Two strictly correlated electrons in a dot of 8 squares

In the continuous plane, the density ρ is constant on unit squares, listed with their lowest corners: A (2,0) 0.1, B (0,1) 0.1, C (2,1) 0.2, D (3,1) 0.2, E (0,2) 0.1, F (1,2) 0.1, G (3,2) 0.3, H (3,3) 0.9. Pairs at distance d repel with w = 1/√(d² + 1). V is the least mean repulsion of any plan, a joint distribution of the 2 positions with density ρ.

Bounds on V are rounded outwards (lower ones down, upper ones up), and the constant κ is rounded up. Gaps come from the printed numbers.

With ∫rρ = (5.9, 5.2) and ∫r²ρ ≈ 34.93, the mean d² of a pair is at most about 2(34.93 − 61.85/2) = 8.01, which would need a fixed centre of mass. As w is falling and convex in d², V ≥ 0.333.

A plan on cell centres becomes a continuous one, with the same distances, when all particles slide together across their cells. This one gives V ≤ 0.442:
probability | cells | d² | repulsion, rounded
0.1 | AH | 10 | 0.302
0.1 | BH | 13 | 0.267
0.2 | CH | 5 | 0.408
0.2 | DH | 4 | 0.447
0.1 | EG | 9 | 0.316
0.1 | FH | 5 | 0.408
0.2 | GH | 1 | 0.707

For a lower bound, take any plan and round each coordinate up or down at random, independently and without bias, to a mesh of spacing h. That adds a variance of h²/6 on average, so if w″ ≤ κ the repulsion rises by at most κh²/6 for each pair and axis, or κh²/3 in all. Here w″ peaks at d² = 1.5, and κ = 0.203 suffices. Whatever the plan, each cell's weight goes equally to its corners, giving node occupations m. So for any potential u on the nodes, the rounded plan costs at least the mesh bound, Σmu + min(repulsion − Σu), minimized over all their configurations. For h = 1, with an optimal u rounded:
y = 0, x = 2, 3: m = 0.025, 0.025; u = 0.034, 0.049
y = 1, x = 0, 1, 2, 3, 4: m = 0.025, 0.025, 0.075, 0.125, 0.05; u = 0, 0.066, 0.14, 0.18, 0.141
y = 2, x = 0, 1, 2, 3, 4: m = 0.05, 0.075, 0.075, 0.175, 0.125; u = 0.034, 0.108, 0.215, 0.29, 0.272
y = 3, x = 0, 1, 2, 3, 4: m = 0.025, 0.05, 0.025, 0.3, 0.3; u = 0.049, 0.123, 0.254, 0.459, 0.385
y = 4, x = 3, 4: m = 0.225, 0.225; u = 0.328, 0.31
Rounded down, Σmu is 0.5649 and the minimum is −0.1918, with particles at (3, 1) and (3, 3).

Finer meshes, with upper bounds from sliding plans across cells of side h (the best of which stands for V in gap/V), give
h | nodes | mesh bound | κh²/3, rounded up | V ≥ | V ≤ | gap/V | time
1 | 19 | 0.373 | 0.068 | 0.305 | 0.442 | 35% | 0.01 s
1/2 | 53 | 0.387 | 0.017 | 0.370 | 0.407 | 9.4% | 0.02 s
1/3 | 103 | 0.3914 | 0.0076 | 0.3838 | 0.3992 | 3.9% | 0.03 s
1/4 | 169 | 0.3924 | 0.0043 | 0.3881 | 0.3973 | 2.3% | 0.06 s
1/6 | 349 | 0.3935 | 0.0019 | 0.3916 | 0.3958 | 1.1% | 0.2 s
1/8 | 593 | 0.39399 | 0.00106 | 0.39293 | 0.39518 | 0.57% | 0.5 s

Averages over the finest plan (uncertified):
one electron in | its partner's position | distance
A, around (2.5, 0.5) | (3.3, 3.2) | 2.9
B, around (0.5, 1.5) | (3.4, 3.1) | 3.3
C, around (2.5, 1.5) | (3.7, 3.5) | 2.4
D, around (3.5, 1.5) | (3.3, 3.6) | 2.1
E, around (0.5, 2.5) | (3.6, 2.9) | 3.1
F, around (1.5, 2.5) | (3.9, 3.1) | 2.5
G, around (3.5, 2.5) | (2.5, 3.4) | 2.1
H, around (3.5, 3.5) | (2.6, 1.7) | 2.4